Kerr modes with hopping on an infinite decorated chain of three sites per cell

The a are boson annihilation operators, with no limit on the numbers n = a†a. H is the sum of h over all shifts of the site numbers by multiples of 3. Enclose the ground-state energy per cell, e₀, for
  (a) h = a₁†a₁ + a₂†a₂ + 2a₃†a₃ + a₁†²a₁² + a₂†²a₂² + 3a₃†²a₃² − (12a₁ + 12a₂ + 12a₃ + 4a₃†a₁ + a₄†a₁ + 4a₃†a₂ + a₅†a₂ + h.c.)
  (b) h = a₁†a₁ + a₂†a₂ − 4a₃†a₃ + 2a₁†²a₁² + 2a₂†²a₂² + 3a₃†²a₃² − (6a₁ + 6a₂ + 6a₃ + 3a₃†a₁ + 2a₄†a₁ + 3a₃†a₂ + 2a₅†a₂ + h.c.)
  (c) h = 2a₁†a₁ + 2a₂†a₂ + a₃†a₃ + a₁†²a₁² + a₂†²a₂² + a₃†²a₃² − (2a₁ + 2a₂ + 8a₃ + 4a₃†a₁ + 4a₄†a₁ + 4a₃†a₂ + 4a₅†a₂ + h.c.)
  (d) h = −2a₁†a₁ − 2a₂†a₂ + 2a₃†a₃ + a₁†²a₁² + a₂†²a₂² + 2a₃†²a₃² − (6a₁ + 6a₂ + 3a₃†a₁ + 3a₄†a₁ + 3a₃†a₂ + 3a₅†a₂ + h.c.)

(a) With |A|² = A†A, put each term that changes the n's into a square:
  (1/3)|3a₁ − 4a₃|² = 3a₁†a₁ + (16/3)a₃†a₃ − (4a₃†a₁ + h.c.)
  |a₁ − a₄|² = a₁†a₁ + a₄†a₄ − (a₄†a₁ + h.c.)
  (1/3)|3a₂ − 4a₃|² = 3a₂†a₂ + (16/3)a₃†a₃ − (4a₃†a₂ + h.c.)
  |a₂ − a₅|² = a₂†a₂ + a₅†a₅ − (a₅†a₂ + h.c.)
  6|−2 + a₁|² = 24 + 6a₁†a₁ − (12a₁ + h.c.)
  6|−2 + a₂|² = 24 + 6a₂†a₂ − (12a₂ + h.c.)
  (4/5)|−5 + 3a₃|² = 20 + (36/5)a₃†a₃ − (12a₃ + h.c.)
Since a†²a² = n(n − 1), what is left, up to shifts, is −68 and a function of each whole number n:
  n₁(n₁ − 1) − 10n₁ ≥ −30, at n₁ = 5
  n₂(n₂ − 1) − 10n₂ ≥ −30, at n₂ = 5
  3n₃(n₃ − 1) − (238/15)n₃ ≥ −148/5, at n₃ = 3
The squares are nonnegative, so adding all this gives e₀ ≥ −788/5 = −157.6.

For an upper bound, take coherent states with α = (2.2, 2.2, 1.6) in every cell, which replace each a and a† by its α. Then ⟨h⟩ = 4.84 + 4.84 + 2·2.56 + 23.4256 + 23.4256 + 3·6.5536 − 24·2.2 − 24·2.2 − 24·1.6 − 8·3.52 − 2·4.84 − 8·3.52 − 2·4.84 = −138.368.

Hence −157.6 ≤ e₀ ≤ −138.368, a gap of 14% of the trial energy's depth below the vacuum (at 0).

(b) Take
  3|a₁ − a₃|² = 3a₁†a₁ + 3a₃†a₃ − (3a₃†a₁ + h.c.)
  2|a₁ − a₄|² = 2a₁†a₁ + 2a₄†a₄ − (2a₄†a₁ + h.c.)
  3|a₂ − a₃|² = 3a₂†a₂ + 3a₃†a₃ − (3a₃†a₂ + h.c.)
  2|a₂ − a₅|² = 2a₂†a₂ + 2a₅†a₅ − (2a₅†a₂ + h.c.)
  (2/5)|−5 + 3a₁|² = 10 + (18/5)a₁†a₁ − (6a₁ + h.c.)
  (2/5)|−5 + 3a₂|² = 10 + (18/5)a₂†a₂ − (6a₂ + h.c.)
  (2/5)|−5 + 3a₃|² = 10 + (18/5)a₃†a₃ − (6a₃ + h.c.)
What is left, up to shifts, is −30 and
  2n₁(n₁ − 1) − (48/5)n₁ ≥ −84/5, at n₁ = 3
  2n₂(n₂ − 1) − (48/5)n₂ ≥ −84/5, at n₂ = 3
  3n₃(n₃ − 1) − (68/5)n₃ ≥ −114/5, at n₃ = 3
So e₀ ≥ −432/5 = −86.4.

For an upper bound, take coherent states with α = (1.5, 1.5, 1.5) in every cell. Then ⟨h⟩ = 2.25 + 2.25 − 4·2.25 + 2·5.0625 + 2·5.0625 + 3·5.0625 − 12·1.5 − 12·1.5 − 12·1.5 − 6·2.25 − 4·2.25 − 6·2.25 − 4·2.25 = −68.0625.

Hence −86.4 ≤ e₀ ≤ −68.0625, a gap of 27% of the trial energy's depth below the vacuum (at 0).

(c) Take
  4|a₁ − a₃|² = 4a₁†a₁ + 4a₃†a₃ − (4a₃†a₁ + h.c.)
  4|a₁ − a₄|² = 4a₁†a₁ + 4a₄†a₄ − (4a₄†a₁ + h.c.)
  4|a₂ − a₃|² = 4a₂†a₂ + 4a₃†a₃ − (4a₃†a₂ + h.c.)
  4|a₂ − a₅|² = 4a₂†a₂ + 4a₅†a₅ − (4a₅†a₂ + h.c.)
  (1/5)|−5 + 2a₁|² = 5 + (4/5)a₁†a₁ − (2a₁ + h.c.)
  (1/5)|−5 + 2a₂|² = 5 + (4/5)a₂†a₂ − (2a₂ + h.c.)
  (4/5)|−5 + 2a₃|² = 20 + (16/5)a₃†a₃ − (8a₃ + h.c.)
What is left, up to shifts, is −30 and
  n₁(n₁ − 1) − (54/5)n₁ ≥ −174/5, at n₁ = 6
  n₂(n₂ − 1) − (54/5)n₂ ≥ −174/5, at n₂ = 6
  n₃(n₃ − 1) − (51/5)n₃ ≥ −156/5, at n₃ = 6
So e₀ ≥ −654/5 = −130.8.

For an upper bound, take coherent states with α = (2.4, 2.4, 2.2) in every cell. Then ⟨h⟩ = 2·5.76 + 2·5.76 + 4.84 + 33.1776 + 33.1776 + 23.4256 − 4·2.4 − 4·2.4 − 16·2.2 − 8·5.28 − 8·5.76 − 8·5.28 − 8·5.76 = −113.3792.

Hence −130.8 ≤ e₀ ≤ −113.3792, a gap of 15% of the trial energy's depth below the vacuum (at 0).

(d) Take
  (1/5)|3a₁ − 5a₃|² = (9/5)a₁†a₁ + 5a₃†a₃ − (3a₃†a₁ + h.c.)
  3|a₁ − a₄|² = 3a₁†a₁ + 3a₄†a₄ − (3a₄†a₁ + h.c.)
  (1/5)|3a₂ − 5a₃|² = (9/5)a₂†a₂ + 5a₃†a₃ − (3a₃†a₂ + h.c.)
  3|a₂ − a₅|² = 3a₂†a₂ + 3a₅†a₅ − (3a₅†a₂ + h.c.)
  (3/5)|−5 + 2a₁|² = 15 + (12/5)a₁†a₁ − (6a₁ + h.c.)
  (3/5)|−5 + 2a₂|² = 15 + (12/5)a₂†a₂ − (6a₂ + h.c.)
What is left, up to shifts, is −30 and
  n₁(n₁ − 1) − (61/5)n₁ ≥ −217/5, at n₁ = 7
  n₂(n₂ − 1) − (61/5)n₂ ≥ −217/5, at n₂ = 7
  2n₃(n₃ − 1) − 8n₃ ≥ −12, at n₃ = 2
So e₀ ≥ −644/5 = −128.8.

For an upper bound, take coherent states with α = (2.5, 2.5, 1.5) in every cell. Then ⟨h⟩ = −2·6.25 − 2·6.25 + 2·2.25 + 39.0625 + 39.0625 + 2·5.0625 − 12·2.5 − 12·2.5 − 6·3.75 − 6·6.25 − 6·3.75 − 6·6.25 = −112.25.

Hence −128.8 ≤ e₀ ≤ −112.25, a gap of 15% of the trial energy's depth below the vacuum (at 0).